H₂⁺ in a hard spheroid

Let r₁ and r₂ be the distances from z = −0.5 and z = 0.5 on the axis. An electron is kept to r₁ + r₂ < 2, with ψ = 0 on the boundary and H = −½∇² − 1/r₁ − 1/r₂, in atomic units. Enclose E, the lowest level with L_z = 1, in the 3D continuum.

Bounds are rounded outwards (lower ones down, upper ones up), as are the least and greatest ratios before they are added. Gaps come from the printed numbers.

Removing the wall and merging the charges gives E ≥ −1/2.

With ξ, η = (r₁ ± r₂) and ψ = (x + iy) f(ξ)g(η), 2r₁r₂(H − ε)ψ/ψ = α(ξ) + β(η), where
  αf = (1 − ξ²)f″ − 4ξf′ − (½εξ² + 2ξ)f,
  βg = (η² − 1)g″ + 4ηg′ + ½εη²g.
For positive f and g that vanish at the wall, min α + min β ≥ 0 proves E ≥ ε, and max α + max β ≤ 0 proves E ≤ ε, since (H − ε)ψ/ψ then has one sign (Barta). Put ξ = 1 + t in f and η = 1 − 2t in g, with derivatives in t from now on. When a quotient's numerator and denominator are expanded in t^j(1 − t)^(n − j), it is a weighted mean of the ratios of their coefficients.

At ε = 8:
  αf = −(2t + t²)f″ − (4 + 4t)f′ − (6 + 10t + 4t²)f, and a finite α needs f″(1) = −(8/3)f′(1),
  f = (1 − t)(7 − 4t) = 7 − 11t + 4t²,
  α = (2 − 6t + 12t² + 16t³)/(7 − 4t),
  with ratios 2/7 ≈ 0.286, 0/17 ≈ 0.000, 6/13 ≈ 0.462, 24/3 ≈ 8.000.
  βg = −(t − t²)g″ − (2 − 4t)g′ + (4 − 16t + 16t²)g,
  g = 1 + t − 2t³ + t⁴,
  β = (2 − 8t + 24t² − 48t³ + 64t⁴ − 48t⁵ + 16t⁶)/(1 + t − 2t³ + t⁴),
  with ratios 2/1 ≈ 2.000, 4/7 ≈ 0.571, 14/20 ≈ 0.700, 8/28 ≈ 0.286, 14/20 ≈ 0.700, 4/7 ≈ 0.571, 2/1 ≈ 2.000.
Since 0.00 + 0.28 > 0, E ≥ 8.

At ε = 11:
  αf = −(2t + t²)f″ − (4 + 4t)f′ − (7.5 + 13t + 5.5t²)f,
  f = (1 − t)(7 − 3t − 2t² + t³) = 7 − 10t + t² + 3t³ − t⁴,
  α = (−12.5 − ½t + 1.5t² + 7t³ − 2t⁴ − 5.5t⁵)/(7 − 3t − 2t² + t³),
  with ratios −12.5/7 ≈ −1.786, −63/32 ≈ −1.969, −125.5/56 ≈ −2.241, −116.5/47 ≈ −2.479, −48/19 ≈ −2.526, −12/3 ≈ −4.000.
  βg = −(t − t²)g″ − (2 − 4t)g′ + (5.5 − 22t + 22t²)g,
  g = 1 + 2t − t² − 2t³ + t⁴,
  β = (1.5 + 3t − 13.5t² − t³ + 55.5t⁴ − 66t⁵ + 22t⁶)/(1 + 2t − t² − 2t³ + t⁴),
  with ratios 1.5/1 ≈ 1.500, 12/8 ≈ 1.500, 24/24 ≈ 1.000, 5/34 ≈ 0.147, 24/24 ≈ 1.000, 12/8 ≈ 1.500, 1.5/1 ≈ 1.500.
Since −1.78 + 1.50 < 0, E ≤ 11.

Polynomials fitted to flatten α and β do better, and are checked exactly. Numerical solutions guide the fits and each ε. The ranges are taken at ε ≈ E, and gaps are relative to the rise 10.1 above the free level for charge 2.
degree | range of α | range of β | lower | upper | relative gap | seconds
2 | 5.9 | 0.54 | 9.0 | 16.7 | 0.76 | 0.09
3 | 1.6 | 0.54 | 8.6 | 13.3 | 0.47 | 0.2
4 | 0.17 | 0.023 | 9.51 | 9.75 | 0.024 | 0.1
6 | 0.0015 | 5.1e-4 | 9.6240 | 9.6265 | 2.5e-4 | 0.1
8 | 8.3e-6 | 6.9e-6 | 9.625234 | 9.625253 | 1.9e-6 | 0.2
11 | 1.8e-9 | 6.4e-8 | 9.625243576 | 9.625243655 | 7.8e-9 | 0.2
α and β approach the separation constants −0.8691 and 0.8691 (uncertified).

Varying the wall's ξ:
wall's ξ | lower | upper
1.7 | 16.36850 | 16.36851
2 | 9.62524 | 9.62525
2.4 | 5.41700 | 5.41701
2.8 | 3.29501 | 3.29502